Temple's bound with a proved gap for a 12-site piece of the triangular lattice in the Hubbard model

The sites, with one orbital each, lie on a triangular grid:

       1
     2   3
       4   5   6
 7   8   9  10  11
          12

The 20 nearest-neighbour bonds are 1–2–3–4–5–6, 7–8–9–10–11, 1–3, 2–4, 3–5, 4–8, 4–9, 5–9, 5–10, 6–10, 6–11, 9–12 and 10–12. The Hamiltonian is H = −t Σ hᵢⱼ + Σ εᵢnᵢ + U Σ nᵢ↑nᵢ↓, where hᵢⱼ = Σσ (c†ᵢσ cⱼσ + h.c.) hops along a bond. Here t = 1 and U = 4, so energies are in units of t. The site energy εᵢ is −1 on site 10, and 0 elsewhere.

With five electrons and total spin 1/2, this finite lattice model has 8,580 multiplets, with energies E₀ ≤ E₁ ≤ …. We bound E₀ from both sides, using only products of the Hamiltonian with vectors.

Bounds are rounded outwards: lower ones (including Temple's ρ) down, and upper ones (the mean energies) up. Differences and percentages come from the printed numbers.

Temple's inequality says that a state with mean energy m and variance σ² gives E₀ ≥ m − σ²/(ρ − m), provided that m < ρ ≤ E₁. It follows from ⟨(H − E₀)(H − ρ)⟩ ≥ 0. A Ritz value for E₁ is an upper bound, so it can't serve as ρ. But the repulsion is positive, so no level Eⱼ falls as U grows, and at U = 0 all are known. The one-electron levels are −4.119, −2.645, −1.666, −0.746, −0.499, 0.265, 0.793, 1 (twice), 1.505, 1.922 and 2.191. Listing their occupations from the lowest up, the free doublets begin:

level | occupations | energy
E₀ | 221 | −15.194
E₁ | 2201 | −14.274
E₂ | 212 | −14.215
E₃ | 22001 | −14.027
E₄–E₅ | 2111 | −13.295
E₆ | 220001 | −13.263
E₇–E₈ | 21101 | −13.048

The free E₁ gives ρ = −14.275, but at U = 4 the best trial state has m = −13.5479363, which is above it. So start from E₇ ≥ −13.048 and raise U in steps, with the start and the steps planned from the numerical low spectrum up to the final U. Eⱼ ≥ x means that at most j levels lie below x, so finding i of them in a window under x leaves at most j − i below the window, there and at all larger U. Residuals verify each value to 10⁻⁴ (0.1 s in all, without the planning).

U | known | eigenvalues found below that | conclusion
0.35 | E₇ ≥ −13.048 | −13.0589, −13.1013, −13.1293 | E₄ ≥ −13.130
1.7 | E₄ ≥ −13.130 | −13.1474 | E₃ ≥ −13.148
2.4 | E₃ ≥ −13.148 | −13.1736, −13.2208 | E₁ ≥ −13.221

So ρ = −13.221 is valid at U = 4, whereas such a chain from E₄ or E₆ is estimated to end near −13.36. The trial states are Lanczos vectors grown from the free ground doublet, which has Σ⟨nᵢ↑nᵢ↓⟩ = 0.0244 + 0.0562 + 0.0811 + 0.0773 + 0.0348 + 0.0308 + 0.0006 + 0.0205 + 0.0522 + 0.1924 + 0.0178 + 0.0081 = 0.5962, and so m ≈ −15.194 + 4×0.5962. The tridiagonal matrix begins with −12.81, −3.47, 0.82, −0.96, −1.57 on its diagonal and 2.53, 3.52, 6.74, 5.54 beside it. Lehmann's bound is Temple's for the vector of the same Krylov space that makes it highest. Widths are shares of the 0.739 that m gains in all.

Lanczos steps | m ≥ E₀ | σ² | ρ − m | Temple | width | Lehmann | width
0 | −12.809 | 6.42 | −0.412 | no bound | – | no bound | –
1 | −13.452 | 0.751 | 0.231 | −16.8 | 453% | −16.5 | 412%
2 | −13.508 | 0.194 | 0.287 | −14.19 | 92% | −14.04 | 72%
3 | −13.530 | 0.0705 | 0.309 | −13.76 | 31% | −13.69 | 22%
4 | −13.538 | 0.0345 | 0.317 | −13.65 | 15% | −13.601 | 8.5%
6 | −13.544 | 0.0134 | 0.323 | −13.586 | 5.7% | −13.561 | 2.3%
8 | −13.546897 | 0.004924 | 0.325897 | −13.563 | 2.2% | −13.5523 | 0.73%
10 | −13.5476 | 0.00108 | 0.3266 | −13.5510 | 0.46% | −13.5492 | 0.22%
12 | −13.54786 | 0.000342 | 0.32686 | −13.5490 | 0.15% | −13.54830 | 0.060%
15 | −13.547928 | 0.000037 | 0.326928 | −13.54805 | 0.017% | −13.547982 | 0.0073%
20 | −13.5479363 | 0.00000098 | 0.3269363 | −13.547940 | 0.00050% | −13.547938 | 0.00023%

Taking E₀ ≈ −13.5479363, after three steps the upper bound is off by 0.018 and Temple's by 0.21. The inequality allows the admixed states to sit at ρ, 0.327 above E₀, while their typical excitation energy σ²/(m − E₀) is 0.0705/0.018 ≈ 3.9. The numerical E₁ ≈ −12.759 in place of ρ would narrow Temple's last bracket by a factor of 2.41. Temple's last bound is −13.547940, and Lehmann's best gives −13.547938 ≤ E₀ ≤ −13.5479363. This doublet is nondegenerate, with the next at least 0.3269363 higher.